Free energy of the Blume–Capel model on the square lattice

The infinite square lattice has a site at each integer (x,y). Bonds join sites that differ by (1,0) or (0,1). Each site has a spin σ = +1, 0 or −1. The Boltzmann weight has a factor 3^(σᵢσⱼ) for each bond and (1/10)^(σᵢ²) for each site. Z sums these weights on a box of N sites with free boundaries. Bound p = lim (ln Z)/N, which is −βf per site.

Bounds are rounded outwards (lower ones down, upper ones up). Gaps and percentages come from the printed numbers.

Give the states +, 0, − independent probabilities (1/12, 5/6, 1/12) on every site. By Gibbs–Bogoliubov, p is at least any state's entropy plus its mean log weight, here 0.5661 + (1/6) ln(1/10), so p ≥ 0.1823.

Order the sites by y, then x, and write the weight as a product of one factor W per site, which depends on that site and on a few earlier ones, its shield. Summing over the last site turns its W into a number R(shield), and so on backwards, so each site multiplies Z by between min R and max R. Moving a positive factor from some sites in one W to their translates in another leaves p unchanged, and can make R more even. Site 0 is the origin, and its shield is the first k of 1, 2, … = (−1,0), (0,−1), (1,−1), (2,−1), (3,−1), (−2,0), (4,−1), (−3,0). Shield states are listed up to reversing all spins.

With nothing moved, only the sites that interact with site 0 matter.
W = 3^(σ₀σ₁ + σ₀σ₂) · (1/10)^(σ₀²), so R(++) = 9/10 + 1 + 1/90 = 86/45, R(+0) = R(0+) = 3/10 + 1 + 1/30 = 4/3, R(+−) = R(00) = 2×1/10 + 1 = 6/5.
Hence 6/5 ≤ e^p ≤ 86/45, and 0.182 ≤ p ≤ 0.648.

At k = 3, move factors from 1 to 0; 2 to 0; 1,2 to 0,3 and 2,3 to 1,0.
W = 3^(σ₀σ₁ + σ₀σ₂) · (1/10)^(σ₀²) · (11/10)^(σ₀² − σ₁²) · (8/7)^(σ₀² − σ₂²) · (4/3)^(σ₀σ₃ − σ₁σ₂) · (13/12)^(σ₀σ₁ − σ₂σ₃), so R(+++) = 1.456, R(++0) = 1.336, R(++−) = 1.252, R(+0+) = 1.431, R(+00) = 1.316, R(+0−) = 1.235, R(+−+) = 0.209 + 1.149 + 0.100 = 1.458, R(+−0) = 1.328, R(+−−) = 0.1000 + 0.9790 + 0.1515 ≈ 1.231, R(0++) = 1.239, R(0+0) = 1.242, R(0+−) = 1.269, R(00+) = 1.262, R(000) = 1.251.
Hence, rounding outwards, 1.230 ≤ e^p ≤ 1.458, and 0.207 ≤ p ≤ 0.378.

At k = 4, move factors from 1 to 0; 2 to 0; 1,2 to 0,3; 1,3 to 0,4 and 2,3 to 1,0.
W = 3^(σ₀σ₁ + σ₀σ₂) · (1/10)^(σ₀²) · (6/5)^(σ₀² − σ₁²) · (8/7)^(σ₀² − σ₂²) · (15/11)^(σ₀σ₃ − σ₁σ₂) · (14/13)^(σ₀σ₄ − σ₁σ₃) · (10/9)^(σ₀σ₁ − σ₂σ₃). The 41 sums run from R(++0−) = 0.681 + 0.535 + 0.008 = 1.224 to R(++++) = 0.900 + 0.447 + 0.004 = 1.351.
Hence, rounding outwards, 1.223 ≤ e^p ≤ 1.352, and 0.201 ≤ p ≤ 0.302.

Next, arbitrary moved factors are optimized for each side separately, the lower one by a local search. The upper bound is then the Markov entropy decomposition, which replaces the entropy per site by that of a site given its shield. Gaps are relative to Δ = p + 0.4364, the gain over uniformly random states, which is 0.677 at the midpoint of the best bounds.
k | shield states | p ≥ | p ≤ | gap/Δ | time
2 | 5 | 0.182 | 0.341 | 23% | 0.1 s
3 | 14 | 0.219 | 0.272 | 7.8% | 0.1 s
4 | 41 | 0.233 | 0.252 | 2.8% | 0.2 s
5 | 122 | 0.234 | 0.251 | 2.5% | 0.3 s
6 | 365 | 0.2380 | 0.2453 | 1.1% | 0.6 s
7 | 1,094 | 0.2380 | 0.2445 | 0.96% | 1 s
8 | 3,281 | 0.2380 | 0.2430 | 0.74% | 8 s

Adding (1,−1) at k = 3 divides the gap by 3.0, while adding (4,−1) at k = 7 removes 11% of it. The table's lower bounds first beat the product state's at k = 3. The Bethe approximation, 0.2337, lies 0.64% of Δ below the best lower bound. At k = 6, the upper bound is 0.648 with nothing moved, 0.3401 with one-site factors, 0.2462 with pairs and 0.2453 with triples, as with all factors.

The local distribution that attains the k = 8 upper bound has, uncertified, ⟨σᵢσⱼ⟩ = 0.118 and ⟨σᵢ²⟩ = 0.311, against 0 and 0.167 in the product state. With the weight (1/10)^(σᵢ²) changed to w^(σᵢ²), the bounds on p are these.
w | product state ≥ | k = 6 ≥ | k = 6 ≤
1/20 | 0.095 | 0.10888 | 0.10902
1/15 | 0.124 | 0.14955 | 0.15021
1/10 | 0.182 | 0.2380 | 0.2453
1/8 | 0.244 | 0.309 | 0.337
1/6 | 0.492 | 0.506 | 0.525
1/4 | 0.865 | 0.8712 | 0.8746